Five strictly correlated electrons in a row of three model atoms

On a continuous line, the density ρ is a sum of normalized peaks, with weights 2.1 for exp(−|x|), 2 for exp(−2|x − 3|) and 0.9 for exp(−2|x − 8|). Pairs at distance d repel with w = 1/d. V is the least mean repulsion of any plan, a joint distribution of the five positions with density ρ.

Bounds on the repulsion are rounded outwards (lower ones down, upper ones up), but the terms of a sum to the nearest. Gaps come from the printed numbers.

Let N(x) be the mean number to the left of x. For falling, convex w, Seidl's plan is optimal (Colombo, De Pascale and Di Marino): draw t uniformly from (0, 1), and put the electrons where N(x) = t, t + 1, t + 2, t + 3 and t + 4. It keeps the count in every interval as steady as whole numbers allow. Here the electrons' territories meet at x = −0.05, 1.75, 2.98 and 4.23.

To bound its energy, cut t into K equal slices. Since w is convex, a pair's mean repulsion in a slice is at least w at its mean distance (Jensen), and at most the chord of w there, drawn across all distances that the positions' ranges allow (w at the least, if they are unbounded). For K = 5, with the chords from unrounded positions:
t | ranges of the positions | mean positions | repulsion ≥ | ≤
0 to 0.2 | −∞ to −1.66, −0.05 to 0.15, 1.75 to 2.23, 2.98 to 3.08, 4.23 to 7.25 | −2.66, 0.05, 2.01, 3.03, 5.78 | 0.369 + 0.214 + 0.176 + 0.118 + 0.510 + 0.336 + 0.175 + 0.980 + 0.265 + 0.364 ≥ 3.50 | 4.30
0.2 to 0.4 | −1.66 to −0.97, 0.15 to 0.40, 2.23 to 2.52, 3.08 to 3.21, 7.25 to 7.80 | −1.273, 0.269, 2.386, 3.142, 7.574 | 0.6485 + 0.2733 + 0.2265 + 0.1130 + 0.4724 + 0.3481 + 0.1369 + 1.3228 + 0.1928 + 0.2256 ≥ 3.95 | 4.15
0.4 to 0.6 | −0.97 to −0.56, 0.40 to 0.72, 2.52 to 2.72, 3.21 to 3.38, 7.80 to 8.06 | −0.750, 0.551, 2.626, 3.292, 7.937 | 0.769 + 0.296 + 0.247 + 0.115 + 0.482 + 0.365 + 0.135 + 1.502 + 0.188 + 0.215 ≥ 4.31 | 4.52
0.6 to 0.8 | −0.56 to −0.27, 0.72 to 1.17, 2.72 to 2.86, 3.38 to 3.65, 8.06 to 8.41 | −0.410, 0.933, 2.794, 3.505, 8.213 | 0.745 + 0.312 + 0.255 + 0.116 + 0.537 + 0.389 + 0.137 + 1.406 + 0.185 + 0.212 ≥ 4.29 | 4.51
0.8 to 1 | −0.27 to −0.05, 1.17 to 1.75, 2.86 to 2.98, 3.65 to 4.23, 8.41 to ∞ | −0.158, 1.456, 2.922, 3.887, 8.907 | 0.620 + 0.325 + 0.247 + 0.110 + 0.682 + 0.411 + 0.134 + 1.036 + 0.167 + 0.199 ≥ 3.93 | 4.26

Averaging over the slices, with the last upper bound standing for V in gap/V:
K | V ≥ | V ≤ | gap/V | time
1 | 3.88 | no bound | – | 0.01 s
2 | 3.91 | 6.00 | 52% | 0.03 s
5 | 3.996 | 4.348 | 8.7% | 0.04 s
20 | 4.0389 | 4.0670 | 0.70% | 0.1 s
100 | 4.04192 | 4.04394 | 0.050% | 0.6 s
500 | 4.042125 | 4.042331 | 0.0051% | 3 s

The dual certificate is the Kantorovich potential u, whose slope at x is the leftward force from the other electrons when one is at x. With u(−∞) = 0, uncertified and from unrounded positions:
x | ρ | N(x) | the others | u′ | u
−4 | 0.019 | 0.019 | 0.0, 1.8, 3.0, 4.3 | 0.13 | 0.69
−3 | 0.052 | 0.052 | 0.0, 1.9, 3.0, 4.6 | 0.20 | 0.85
−2 | 0.14 | 0.142 | 0.1, 2.1, 3.0, 6.8 | 0.34 | 1.11
−1 | 0.39 | 0.387 | 0.4, 2.5, 3.2, 7.8 | 0.68 | 1.60
0 | 1.1 | 1.052 | −3.0, 1.9, 3.0, 4.6 | 0.32 | 2.28
1 | 0.42 | 1.732 | −0.4, 2.8, 3.5, 8.3 | −0.06 | 2.19
2 | 0.41 | 2.093 | −2.4, 0.0, 3.0, 5.6 | 0.72 | 2.50
3 | 2.1 | 3.048 | −3.1, 0.0, 1.9, 4.6 | −0.54 | 3.83
4 | 0.29 | 3.946 | −0.1, 1.6, 2.9, 9.1 | −1.10 | 2.01
5 | 0.046 | 4.076 | −2.6, 0.0, 2.0, 3.0 | −0.42 | 1.33
6 | 0.024 | 4.103 | −2.3, 0.0, 2.0, 3.0 | −0.22 | 1.03
7 | 0.12 | 4.160 | −1.9, 0.1, 2.1, 3.1 | −0.14 | 0.85
8 | 0.90 | 4.550 | −0.6, 0.6, 2.7, 3.3 | −0.11 | 0.73
9 | 0.12 | 4.939 | −0.1, 1.6, 2.9, 4.0 | −0.10 | 0.62

Moving the peaks, with their shapes fixed (K = 200):
centres | V ≥ | V ≤
0, 1.5, 4 | 6.2497 | 6.2509
0, 2.25, 6 | 4.85064 | 4.85149
0, 4.5, 12 | 3.20907 | 3.20979
0, 6, 16 | 2.81442 | 2.81518